Lower bounds from spin-reflection positivity for 1-phenylbutadiene in the Hubbard model

The molecule is C₁₀H₁₀, with the SMILES C=CC=Cc1ccccc1. Its 10 carbons, numbered in that order, have one π orbital each, and the 10 bonds are 1–2–…–10 and 5–10. The Hamiltonian is H = −t Σ hᵢⱼ + U Σ nᵢ↑nᵢ↓, where hᵢⱼ = Σσ (c†ᵢσ cⱼσ + h.c.) hops along a bond. Here t = 1 and U = 8, so energies are in units of t.

E(M) is the lowest energy of this finite lattice model with 10 π electrons and Sᶻ = M, that is, with total spin at least M. We certify these energies and the spin gap.

Bounds are rounded outwards (lower ones down, upper ones up), unless marked ≈. Differences and percentages come from the printed numbers.

Atoms 1, 3, 5, 7 and 9 form one sublattice, against five in the other, and we start from half the difference, M = 0. Exchange particles and holes for the down spins, with a sign on one sublattice. A state becomes a 252×252 matrix W, indexed by the occupations a of five up electrons and b of five down holes. H acts as L(W) = TW + WT + D∘W, where T is the spinless hopping, ∘ multiplies entries, and D(a, b) = 40 − 8a·b. The cross term is minus a Gram matrix.

Replacing a Hermitian W by |W| can't raise that term and changes no other, so some lowest state has W₀ ⪰ 0 (Lieb). If W ≻ 0 and L(W) ⪰ eW, then E(0) tr(W₀W) = tr(W₀L(W)) ≥ e tr(W₀W). This matrix form of Barta's bound needs only 252×252 factorizations for 63,504 amplitudes. The Hückel levels are ±2.154, ±1.650, ±1.188, ±1 and ±0.474. W = 1 has L(W) = 2T, so the lowest five give e ≈ 2×(−6.466) = −12.932. The best determinant found gives −2.45789 and a converged Lanczos vector −3.34015. Errors below are measured from the latter, as shares of the correlation energy between the two, 0.88226.

The matrix exp(−βT) is a projected spin-density-wave state, and multiplying its entries by exp(−gD), a Gutzwiller factor, keeps it positive. With tr W² = 1 and δ = 10⁻⁷ added to the diagonal, the largest e and the Rayleigh quotient bracket E(0) (a dash is below −100):

β | g = 0 | g = 0.05 | g = 0.1 | g = 0.2 | g = 0.3
0.1 | [−8.5, −1.7] | [−9.8, −1.2] | [−10.8, −0.9] | [−11.9, −0.4] | [−12.5, −0.1]
0.2 | [−5.1, −2.59] | [−7.2, −2.1] | [−8.8, −1.6] | [−10.9, −0.8] | [−12.0, −0.3]
0.3 | [−12.0, −2.64] | [−5.1, −2.64] | [−7.1, −2.1] | [−10.0, −1.1] | [−11.6, −0.5]
0.5 | [−47, −1.3] | [−11.0, −2.74] | [−4.6, −2.81] | [−8.4, −1.7] | [−10.7, −0.8]
1 | [–, 3.2] | [−36, −0.9] | [−9.8, −2.74] | [−6.2, −2.62] | [−9.2, −1.4]
2 | [–, 6.3] | [−59, 1.5] | [−22, −1.5] | [−10.8, −2.81] | [−9.2, −1.8]

The best lower bound here, at β = 0.5 and g = 0.1, errs by 143%, and the best upper bound, at the same point, by 60%. Lanczos vectors grown from W = 1 needn't be positive, so δ is tuned for their lower bounds.

steps | least eigenvalue of W | δ | E(0) ≥ | error | E(0) ≤ | error
4 | 10⁻⁴ | 0.03 | −4.94 | 181% | −2.768 | 65%
8 | −0.02 | 0.1 | −6.25 | 330% | −3.185 | 18%
12 | −0.008 | 0.03 | −6.73 | 384% | −3.301 | 4.4%
16 | −0.004 | 0.03 | −7.67 | 491% | −3.3321 | 0.91%
24 | −4×10⁻⁴ | 0.003 | −5.68 | 265% | −3.34001 | 0.016%
32 | −2×10⁻⁵ | 10⁻⁴ | −3.62 | 32% | −3.34014 | 0.0011%

After 112 Lanczos steps, W's eigenvalues begin 0.451, 0.372, 0.279, 0.233 and 0.215. With δ = 10⁻⁹ it proves −3.34017 ≤ E(0) ≤ −3.34015, in 0.7 s. Other sectors go the same way.

M | size of W | free electrons | E(M) ≥ | E(M) ≤ | E(M) − E(M − 1)
0 | 252 | −12.932 | −3.3402 | −3.3401 | –
1 | 210 | −11.984 | −3.1119 | −3.1118 | [0.2282, 0.2284]
2 | 120 | −9.984 | −2.6652 | −2.6651 | [0.4466, 0.4468]
3 | 45 | −7.608 | −1.9070 | −1.9068 | [0.7581, 0.7584]
4 | 10 | −4.308 | −1.0709 | −1.0708 | [0.8359, 0.8362]
5 | 1 | 0.000 | 0.0000 | 0.0000 | [1.0708, 1.0709]

So the ground state is a singlet, and the lowest state of higher spin is 0.2282 to 0.2284 above it, against 0.948 for free electrons.